Cutting a C₁₈H₁₀ hydrocarbon with two pentagons and three hexagons into fragments: lower bounds in the extended Hubbard model

The molecule is C₁₈H₁₀, with the SMILES C1=CC2=C3C=CC=C4C=CC5=CC=C(C2=C1)C5=C43. Its 18 carbons, numbered in that order, have one π orbital each, and the 22 bonds are 1–2–…–16, 17–18, 1–16, 3–15, 4–18, 8–18, 11–17 and 14–17. The Hamiltonian is H = −Σ tᵢⱼhᵢⱼ + U Σ nᵢ↑nᵢ↓ + V Σ (nᵢ − 1)(nⱼ − 1), where hᵢⱼ = Σσ (c†ᵢσ cⱼσ + h.c.) hops along a bond. The hopping tᵢⱼ is 0.9 on 3–15 and 14–17, and 1 on the other bonds, with U = 8 and V = 1 on the bonds.

We bound E₀, the lowest energy of this finite lattice model with 18 π electrons, using interacting pieces of at most six atoms.

Bounds are rounded outwards (lower ones down, upper ones up, after a tiny safety margin that can shift even round values). Gaps and percentages come from the printed numbers.

From above, the best determinant found, which breaks spin symmetry with |n↑ − n↓| up to 0.92, gives −5.580 and a matrix-product state of bond dimension 200 gives E₀ ≤ −7.318, with a hopping energy of −13.7. For a lower bound, put xᵢ = nᵢ − 1 and qᵢ = xᵢ²/2. Since Σxᵢ = 0, the on-site terms equal 8Σqᵢ, and any multiple μΣxᵢ can be subtracted. If H is cut into pieces, E₀ is at least the sum of their lowest eigenvalues, each taken over all electron numbers N and spins S (Anderson's bound).

Start with the bonds. Each term is shared equally among those of the 22 pieces that contain it. Here μ = 0. Like pieces share a row.

piece | how many | N, S | energy ≥
−h₁₂ + 4(q₁ + q₂) + x₁x₂ | 6 | 2, 0 | −1.0001
−h₂₃ + 4q₂ + (8/3)q₃ + x₂x₃ | 8 | 2, 0 | −1.1488
−h₃₄ + (8/3)(q₃ + q₄) + x₃x₄ | 6 | 2, 0 | −1.3334
−0.9h₃,₁₅ + (8/3)(q₃ + q₁₅) + x₃x₁₅ | 2 | 2, 0 | −1.1503

So E₀ ≥ −6×1.0001 − 8×1.1488 − 6×1.3334 − 2×1.1503 = −25.4920. The pieces' ground states disagree: ⟨q₃⟩ is 0.124 in {2, 3} but 0.154 in {3, 4} (the trial state has 0.053). Moving a little of a term to the piece where it contributes the higher energy raises the sum.

The next table tunes the shares, then adds a free-electron piece that spans the whole graph (its minimum is −Σ|one-electron levels|), and then lets overlapping pieces trade terms Sᵢ·Sⱼ, xᵢxⱼ and longer hops that cancel in the sum. Each entry has its own tuned μ.

pieces | how many | atoms in each | equal | tuned | free piece | trades | gap/hopping energy | seconds
bonds | 22 | 2 | −25.50 | −25.26 | −19.64 | −19.64 | 90% | 6.1
stars (an atom and its neighbours) | 18 | 3–4 | −13.21 | −9.91 | −9.91 | −9.84 | 18% | 9.0
connected triples | 34 | 3 | −15.17 | −12.40 | −12.40 | −12.37 | 37% | 20
pentagons and hexagons | 5 | 5–6 | −10.73 | −10.43 | −10.43 | −10.40 | 22% | 11
connected sets of four | 62 | 4 | −14.64 | −9.54 | −9.54 | −8.96 | 12% | 400
bonds with all their neighbours | 22 | 4–6 | −12.45 | −8.99 | −8.99 | −8.39 | 7.8% | 120

For the bonds with all their neighbours, the three steps remove 67%, 0% and 12% of the equal shares' gap. The stars end above the pentagons and hexagons, although the latter have up to six atoms.

Here is a whole certificate on the pentagons and hexagons, with the shares from the column “tuned” rounded. Here μ = −0.2. A piece's slack is its mean in the trial state less its bound.

piece | copies | N, S | energy ≥ | slack
−(h₁₂ + h₁,₁₆ + h₂₃ + h₁₅,₁₆) − 0.6h₃,₁₅ + 8(q₁ + q₂ + q₁₆) + 2.9q₃ + 2.5q₁₅ + 0.2(x₁ + x₂ + x₃ + x₁₅ + x₁₆) + x₁x₂ + x₁x₁₆ + x₂x₃ + x₁₅x₁₆ − 0.3x₃x₁₅ | 1 | 5, 1/2 | −2.072 | 0.426
−(h₃₄ + h₁₄,₁₅) − 0.3(h₃,₁₅ + h₁₇,₁₈) − 0.8h₄,₁₈ − 0.4h₁₄,₁₇ + 5.1q₃ + 5.5(q₄ + q₁₅) + 5q₁₄ + 2.6q₁₇ + 3.6q₁₈ + x₃x₄ + x₁₄x₁₅ + 1.3x₃x₁₅ + 0.6x₄x₁₈ + 1.6x₁₄x₁₇ + 0.8x₁₇x₁₈ | 1 | 6, 0 | −2.057 | 1.134
−(h₄₅ + h₅₆ + h₆₇ + h₇₈) − 0.2(h₄,₁₈ + h₈,₁₈) + 2.5q₄ + 8(q₅ + q₆ + q₇) + 3.7q₈ + 0.1q₁₈ + 0.2(x₄ + x₅ + x₆ + x₇) + 0.1(x₈ + x₁₈) + x₄x₅ + x₅x₆ + x₆x₇ + x₇x₈ + 0.4x₄x₁₈ + 0.8x₈x₁₈ | 1 | 6, 0 | −2.117 | 0.398
−(h₈₉ + h₉,₁₀ + h₁₀,₁₁) − 0.8h₈,₁₈ − 0.4h₁₁,₁₇ − 0.7h₁₇,₁₈ + 4.3(q₈ + q₁₈) + 8(q₉ + q₁₀) + 3.8q₁₁ + 5.3q₁₇ + 0.1(x₈ + x₁₈) + 0.2(x₉ + x₁₀ + x₁₇) + x₈x₉ + x₉x₁₀ + x₁₀x₁₁ + 0.2(x₈x₁₈ + x₁₇x₁₈) + 2x₁₁x₁₇ | 1 | 6, 0 | −2.290 | 0.583
−(h₁₁,₁₂ + h₁₂,₁₃ + h₁₃,₁₄) − 0.6h₁₁,₁₇ − 0.5h₁₄,₁₇ + 4.2q₁₁ + 8(q₁₂ + q₁₃) + 3q₁₄ + 0.1q₁₇ + 0.2(x₁₁ + x₁₂ + x₁₃ + x₁₄) + x₁₁x₁₂ + x₁₂x₁₃ + x₁₃x₁₄ − x₁₁x₁₇ − 0.6x₁₄x₁₇ | 1 | 6, 0 | −1.923 | 0.599

So E₀ ≥ −2.072 − 2.057 − 2.117 − 2.290 − 1.923 = −10.459. The slacks add up to 3.140, which is this certificate's gap up to rounding, and 36% of that lies in the piece on {3, 4, 14, 15, 17, 18}. The best entry in the table of all the cuts gives −8.39 ≤ E₀ ≤ −7.318.